Density-matrix bounds for dioxygen difluoride (FOOF) as the O1–F1 bond stretches, (6e, 6o)

The model geometry is C2, with these bond lengths in Å: O1–F1, O2–F2 1.47; O1–O2 1.24. Angle: F1–O1–O2 109°. Dihedral: F1–O1–O2–F2 −87°. From there O1–F1 is set to r = 1.2, 1.47, 1.8, 2.1, 2.5, 2.9 and 3.7 Å, the pieces moving rigidly. At each point H is the Coulomb Hamiltonian of 6 electrons in the 6 natural orbitals of a singlet CASSCF/def2-SVP solution, with 14 inner orbitals kept full. This finite model is defined by its integrals in double precision, and its lower bounds say nothing about the continuum.

Orbitals at 1.47 Å (main atomic weights):
1: σ(O1–O2); O 2p 96%
2: σ(O–F); F 2p 55%, O 2p 44%
3: σ(O–F); F 2p 56%, O 2p 43%
4: σ*(O–F); O 2p 51%, F 2p 40%
5: σ*(O–F); O 2p 50%, F 2p 40%
6: σ*(O1–O2); O 2p 76%, O 2s 17%

E(r) is H's lowest singlet eigenvalue, in millihartree (mEh) from −347.906 hartree. The correlation energy will mean its depth below the restricted Hartree–Fock solution of H that is reached from Φ, the closed-shell determinant of these orbitals with most weight in that state. How do the lower bounds hold up along this path, and do MP2 or coupled cluster fall below them?

Energy bounds are rounded outwards (lower ones down, upper ones up), and MP2, CCSD and CCSD(T) energies towards E. The bounds' gaps, and the percentages that follow, come from the printed numbers.

⟨H⟩ is linear in the one- and two-electron density matrices (the moments), so its minimum under conditions that every state obeys is a lower bound, here certified in interval arithmetic. The minimizing moments are called the optimum. With annihilators a, occupations n = a†a and their total N, ⟨B†B⟩ ≥ 0 for any linear combination B of monomials aa (D), a†a† (Q) or a†a (G). For aaa (T1) or a†aa (T2), the three-electron terms cancel in ⟨B†B + BB†⟩ ≥ 0. The moments are spin-invariant, and obey the sum rules ⟨X(N − 6)⟩ = ⟨XS_z⟩ = 0 for X = 1 or a†a.

Full CI gives the trial state Ψ, which is numerically exact, so the gaps below are the lower bounds' own slack.
r | natural occupations | weight of Φ | correlation energy | E ≤
1.2 Å | 1.97 1.97 1.89 0.11 0.03 0.03 | 0.92 | 134 | −117.571
1.47 Å | 1.97 1.89 1.88 0.12 0.11 0.03 | 0.88 | 168 | −168.467
1.8 Å | 1.97 1.88 1.65 0.35 0.12 0.03 | 0.77 | 227 | −163.735
2.1 Å | 1.97 1.88 1.41 0.59 0.12 0.03 | 0.65 | 286 | −157.394
2.5 Å | 1.97 1.89 1.19 0.81 0.12 0.03 | 0.55 | 350 | −153.656
2.9 Å | 1.97 1.89 1.08 0.92 0.12 0.03 | 0.50 | 395 | −152.761
3.7 Å | 1.97 1.89 1.00 1.00 0.11 0.03 | 0.47 | 438 | −152.415

Lower bounds, with each gap as a share of the correlation energy:
r | DQ | DQG | DQG+T1 | DQG+T1+T2
1.2 Å | −337 (164%) | −121.81 (3.2%) | −118.600 (0.77%) | −117.714 (0.11%)
1.47 Å | −565 (236%) | −173.68 (3.1%) | −170.104 (0.97%) | −168.710 (0.14%)
1.8 Å | −624 (203%) | −169.19 (2.4%) | −165.729 (0.88%) | −163.996 (0.11%)
2.1 Å | −619 (161%) | −162.41 (1.8%) | −159.040 (0.58%) | −157.602 (0.073%)
2.5 Å | −605 (129%) | −158.19 (1.3%) | −154.841 (0.34%) | −153.798 (0.041%)
2.9 Å | −596 (112%) | −157.12 (1.1%) | −153.575 (0.21%) | −152.860 (0.025%)
3.7 Å | −586 (99%) | −156.68 (0.97%) | −152.942 (0.12%) | −152.493 (0.018%)
mean seconds | 0.06 | 0.1 | 0.2 | 1.3

Next is the DQG optimum, uncertified. An eigenvalue is the least value of a condition's mean square over B with coefficients of norm 1 (– if above −10⁻⁵).
r | DQG gap | largest difference from Ψ's occupations | T1 eigenvalue | T2 eigenvalue | gap closed by T1
1.2 Å | 4.239 | 0.0035 | −0.0043 | −0.0064 | 76%
1.47 Å | 5.213 | 0.0037 | −0.0052 | −0.0087 | 69%
1.8 Å | 5.455 | 0.0040 | −0.0070 | −0.011 | 63%
2.1 Å | 5.016 | 0.0051 | −0.0073 | −0.012 | 67%
2.5 Å | 4.534 | 0.0046 | −0.0081 | −0.015 | 74%
2.9 Å | 4.359 | 0.0036 | −0.0097 | −0.017 | 81%
3.7 Å | 4.265 | 0.0036 | −0.017 | −0.024 | 88%

At 1.47 Å, Ψ has the leading weights |222000⟩ 0.875, |211110⟩ 0.052, |220200⟩ 0.015 (digits are occupations of that point's natural orbitals, in order). The DQG optimum violates T2, for example on orbitals 1 [σ(O1–O2)], 2 [σ(O–F)], 4 [σ*(O–F)] and 6 [σ*(O1–O2)]. Take B₁ = a†₂↓a₄↑a₁↑ and B₂ = a†₁↓a₆↑a₁↑ (braces are anticommutators).
rounded mean of | Ψ | DQG
{B₁†, B₁} = n₁↑(1−n₂↓)n₄↑ + (1−n₁↑)n₂↓(1−n₄↑) = n₂↓ − n₁↑n₂↓ + n₁↑n₄↑ − n₂↓n₄↑ | 0.0405 | 0.0324
{B₂†, B₂} = n₁↑(1−n₁↓)n₆↑ + (1−n₁↑)n₁↓(1−n₆↑) | 0.0008 | 0.0001
{B₁†, B₂} = −[n₁↑ + (1−n₁↑)]a†₁↓a†₄↑a₆↑a₂↓ = −a†₁↓a†₄↑a₆↑a₂↓ | −0.0044 | −0.0095
In the last column the cross term's size exceeds the Cauchy–Schwarz limit √(0.0324×0.0001) = 0.0018. For B = B₁ + 3B₂, ⟨B†B + BB†⟩ = 0.0324 + 9×0.0001 − 6×0.0095 = −0.0237, against 0.0213 in Ψ. Alone, this 2×2 block gives E ≥ −172.95, closing 14% of the gap.

That optimum also violates T1, for example on orbitals 1 [σ(O1–O2)], 4 [σ*(O–F)] and 6 [σ*(O1–O2)]. For B = a₆↑a₄↑a₁↑, {B†, B} = n₁↑n₄↑n₆↑ + (1−n₁↑)(1−n₄↑)(1−n₆↑) = 1 − n₁↑ − n₄↑ − n₆↑ + n₁↑n₄↑ + n₁↑n₆↑ + n₄↑n₆↑ has the mean 0.0002 in Ψ, but −0.0019 in that optimum. Alone, this inequality gives E ≥ −173.58, closing 1.9% of the gap.

At 1.8 Å, where the DQG gap is largest in mEh, Ψ has the leading weights |222000⟩ 0.767, |220200⟩ 0.161, |202020⟩ 0.046. The DQG optimum violates T1, for example on orbitals 1 [σ(O1–O2)], 4 [σ*(O1–F1)] and 6 [σ*(O1–O2)]. For B = a₆↑a₄↑a₁↑, {B†, B} = n₁↑n₄↑n₆↑ + (1−n₁↑)(1−n₄↑)(1−n₆↑) = 1 − n₁↑ − n₄↑ − n₆↑ + n₁↑n₄↑ + n₁↑n₆↑ + n₄↑n₆↑ has the rounded mean 0.000 in Ψ, but −0.002 in that optimum. Alone, this inequality gives E ≥ −169.13, closing 1.1% of the gap.

At 3.7 Å, Ψ has the leading weights |222000⟩ 0.467, |220200⟩ 0.462, |202020⟩ 0.028. The DQG optimum violates T1, for example on orbitals 2 [σ(O2–F2)], 3 [π*(O1–F1, O1–O2)], 4 [mixed] and 5 [σ*(O2–F2)]. Take B₁ = a₅↑a₄↑a₂↓ and B₂ = a₅↑a₃↓a₂↑.
rounded mean of | Ψ | DQG
{B₁†, B₁} = n₂↓n₄↑n₅↑ + (1−n₂↓)(1−n₄↑)(1−n₅↑) = 1 − n₂↓ − n₄↑ − n₅↑ + n₂↓n₄↑ + n₂↓n₅↑ + n₄↑n₅↑ | 0.001 | 0.001
{B₂†, B₂} = n₂↑n₃↓n₅↑ + (1−n₂↑)(1−n₃↓)(1−n₅↑) | 0.001 | 0.000
{B₁†, B₂} = [n₅↑ + (1−n₅↑)]a†₂↓a†₄↑a₃↓a₂↑ = a†₂↓a†₄↑a₃↓a₂↑ | 0.000 | −0.008
In the last column B₂ has a mean square of about zero, which by Cauchy–Schwarz leaves no room for such a cross term. For B = B₁ + B₂, ⟨B†B + BB†⟩ = 0.001 + 0.000 − 2×0.008 = −0.015, against 0.002 in Ψ. Alone, this 2×2 block gives E ≥ −156.63, closing 1.2% of the gap.

MP2, CCSD (iterated from the CISD amplitudes) and CCSD(T) are floating-point values for the same H, on the restricted Hartree–Fock solution that Φ relaxes to. A value below a lower bound is marked with the first rung that shows it. A ? means that the printed bounds do not decide. Unmarked values lie above E.
r | HOMO–LUMO gap (hartree) | MP2 | CCSD | CCSD(T)
1.2 Å | 0.89 | −74.5 | −117.13 | −117.460
1.47 Å | 0.88 | −110.6 | −167.87 | −168.339
1.8 Å | 0.54 | −78.2 | −163.07 | −163.767 ?
2.1 Å | 0.38 | −51.5 | −156.83 | −157.76 < DQG+T1+T2
2.5 Å | 0.27 | −47.9 | −153.31 | −154.51 < DQG+T1+T2
2.9 Å | 0.21 | −80.8 | −152.580 | −153.94 < DQG+T1
3.7 Å | 0.14 | −199.6 < DQG | −152.331 | −153.70 < DQG+T1
CCSD(T) is below this H's exact energy at 2.1 Å, 2.5 Å, 2.9 Å and 3.7 Å, at 3.7 Å by at least −152.493 − (−153.70) = 1.207 mEh (0.28% of the correlation energy). MP2 is below this H's exact energy at 3.7 Å, by at least −152.493 − (−199.6) = 47.107 mEh (11% of the correlation energy).

One point's lower bound and another's upper bound enclose E(3.7 Å) − E(1.47 Å), which the trial energies put at 16.052.
conditions | at least | at most | width over that
DQG | −156.68 − (−168.467) = 11.787 | −152.415 − (−173.68) = 21.265 | 59%
DQG+T1 | −152.942 − (−168.467) = 15.525 | −152.415 − (−170.104) = 17.689 | 13%
DQG+T1+T2 | −152.493 − (−168.467) = 15.974 | −152.415 − (−168.710) = 16.295 | 2.0%
DQG+T1 proves that 1.47 Å is the lowest of these points in this orbital space, whereas DQG cannot rule out 1.8 Å.